Bose–Hubbard model on the triangular superlattice at filling 1/2

Each site of the infinite triangular superlattice (a triangular lattice with A on one of its three sublattices and B on the others) holds any number of bosons, n = b†b. An A site (1/3 of all) has 6 AB bonds, and a B site has 3 AB bonds and 3 BB bonds.
H = −Σ_AB K_ij − 2 Σ_BB K_ij + Σ u_i, with K_ij = b_i†b_j + h.c. and u = 30n(n − 1), to which B sites add 60n.
Bound e, the lowest energy per site at mean density ⟨n⟩ = 1/2.

Bounds and percentage ranges are rounded outwards (lower ends down, upper ends up). Gaps and other percentages come from the printed numbers.

Anderson's bound writes H as a sum of overlapping cluster Hamiltonians h, each at least its lowest level. A chemical potential handles the density: replacing u by v = u − 49.9n shifts e by −24.95. Each h conserves N = Σ n, so small N can be diagonalized (levels at or near the minimum are rounded down, to certified floors). For the tail of large N, h is bounded by a sum of one-site floors, since ±K_ij ≤ n_i + n_j.
An AB bond, from A to B, has h = −K₁₂ + (1/6)v₁ + (1/9)v₂. On |0, 2⟩, |1, 1⟩, |2, 0⟩ it is [401/45, −√2, 0; −√2, −259/36, −√2; 0, −√2, −199/30]. For N = 0…3 the lowest levels are 0, −8.421, −8.4257, −6.358. For whole n the floor is 5n² − (859/60)n ≥ 8n − 739/30 on A and (10/3)n² − (289/90)n ≥ 8n − 409/45 on B, so h ≥ 8N − 607/18, which is at least −1.7223 from N = 4 on.
A BB bond has h = −2K₁₂ + (2/9)(v₁ + v₂). On |1, 1⟩, |2, 0⟩ (symmetrized) it is [202/45, −4; −4, 802/45]. For N = 0…2 the lowest levels are 0, 0.244, 3.381. For whole n the floor is (20/3)n² − (289/45)n ≥ 0 on each end, so h ≥ 0 for all N.
So e ≥ 24.95 + 2 × (−8.4257) + 0 ≥ 8.098.

Trial states bound e from above. The best Gutzwiller product of one-site states that was found has probabilities P(0), P(1), … ≈ 0.002, 0.858, 0.140, <0.001, … with |⟨b⟩| = 0.54 on A, and 0.820, 0.179, 0.001, <0.001, … with |⟨b⟩| = 0.40 on B. From its unrounded amplitudes, on-site energy 10.083 and hopping −1.515 give e ≤ 8.568. Products of clusters of 2 and 1 sites, holding 1/3 of the BB bonds, give 8.564. Those of 3 sites, holding 1/3 of the AB bonds and 1/3 of the BB bonds, give 8.551. Those of 4 sites, holding 5/12 of the AB bonds and 5/12 of the BB bonds, give 8.546.

In the table, a cluster's bonds first have equal weights within a class, each with its share of its ends. Then each u, n and bond gets its own weight. The chemical potential is optimized for every entry. Sectors up to the listed N are certified one by one, on symmetric states, which hold the lowest level by Perron–Frobenius. A star is all the bonds at one site. A star's rim is the bonds among its tips. Gaps from the reweighted bounds to 8.546 are relative to T = 1.54, the size of the hopping energy in the cluster product.
clusters | sites | N ≤ | states in the largest sector | e ≥ (equal) | e ≥ (reweighted) | gap | seconds
bonds | 2, 2 | 24 | 25 | 8.101 | 8.217 | 21% | 0.2
triangles | 3 | 7 | 20 | 8.271 | 8.271 | 18% | 0.04
two triangles on one bond | 4, 4 | 8 | 95 | 8.274 | 8.290 | 17% | 0.3
stars | 7, 7 | 14 | 2621 | 8.338 | 8.362 | 12% | 1
stars with their rims | 7, 7 | 14 | 6945 | 8.359 | 8.380 | 11% | 2

Once averaged over the lattice's symmetries, a state has the same ⟨n⟩, ⟨u⟩ and ⟨K⟩ throughout each class, and reweighting exploits that. The optimum of the equally weighted stars with their rims has these uncertified averages:
part | averages | its best share of the class's u or K
α: 1 A site of degree 6 | ⟨n⟩ = 1.13, ⟨u⟩ = 8.05 | 0.99
β: 6 B sites of degree 3 | ⟨n⟩ = 0.14, ⟨u⟩ = 8.69 | 1.00
6 AB bonds α–β | ⟨K⟩ = 0.45 | 1.00
6 BB bonds β–β | ⟨K⟩ = 0.29 | 1.00
γ: 1 B site of degree 6 | ⟨n⟩ = 0.23, ⟨u⟩ = 13.65 | <0.01
δ: 3 A sites of degree 3 | ⟨n⟩ = 1.15, ⟨u⟩ = 9.44 | 0.01
ε: 3 B sites of degree 3 | ⟨n⟩ = 0.22, ⟨u⟩ = 13.28 | <0.01
3 AB bonds γ–δ | ⟨K⟩ = 0.58 | <0.01
3 BB bonds γ–ε | ⟨K⟩ = 0.42 | <0.01
6 AB bonds δ–ε | ⟨K⟩ = 0.59 | <0.01
After reweighting, and leaving out any cluster whose bonds get almost no weight, ⟨u⟩ = 9.17 on A sites, ⟨u⟩ = 10.54 on B sites, ⟨K⟩ = 0.51 on AB bonds and ⟨K⟩ = 0.34 on BB bonds. Leaving the weights of n, of u or of the bonds unoptimized gives 8.364, 8.364 or 8.362. With all weights free, also making equivalent sites agree on every P(n) up to n = 4 adds nothing visible. Thus 8.380 ≤ e ≤ 8.546, and the Gutzwiller bound is too high by 1.4% to 13% of T.

With the hopping scaled by s, using reweighted stars:
s | e ≥ | Gutzwiller e ≤ | its largest |⟨b⟩|
1/4 | 9.605 | 9.658 | 0.51
1/2 | 9.200 | 9.305 | 0.52
3/4 | 8.786 | 8.942 | 0.53
5/4 | 7.928 | 8.184 | 0.55
3/2 | 7.482 | 7.790 | 0.56
2 | 6.555 | 6.972 | 0.59
As e is concave in s, the true hopping energy at s = 1 is at least (6.555 − 8.546)/1 = −1.991 and at most (8.546 − 9.605)/0.75 = −1.412.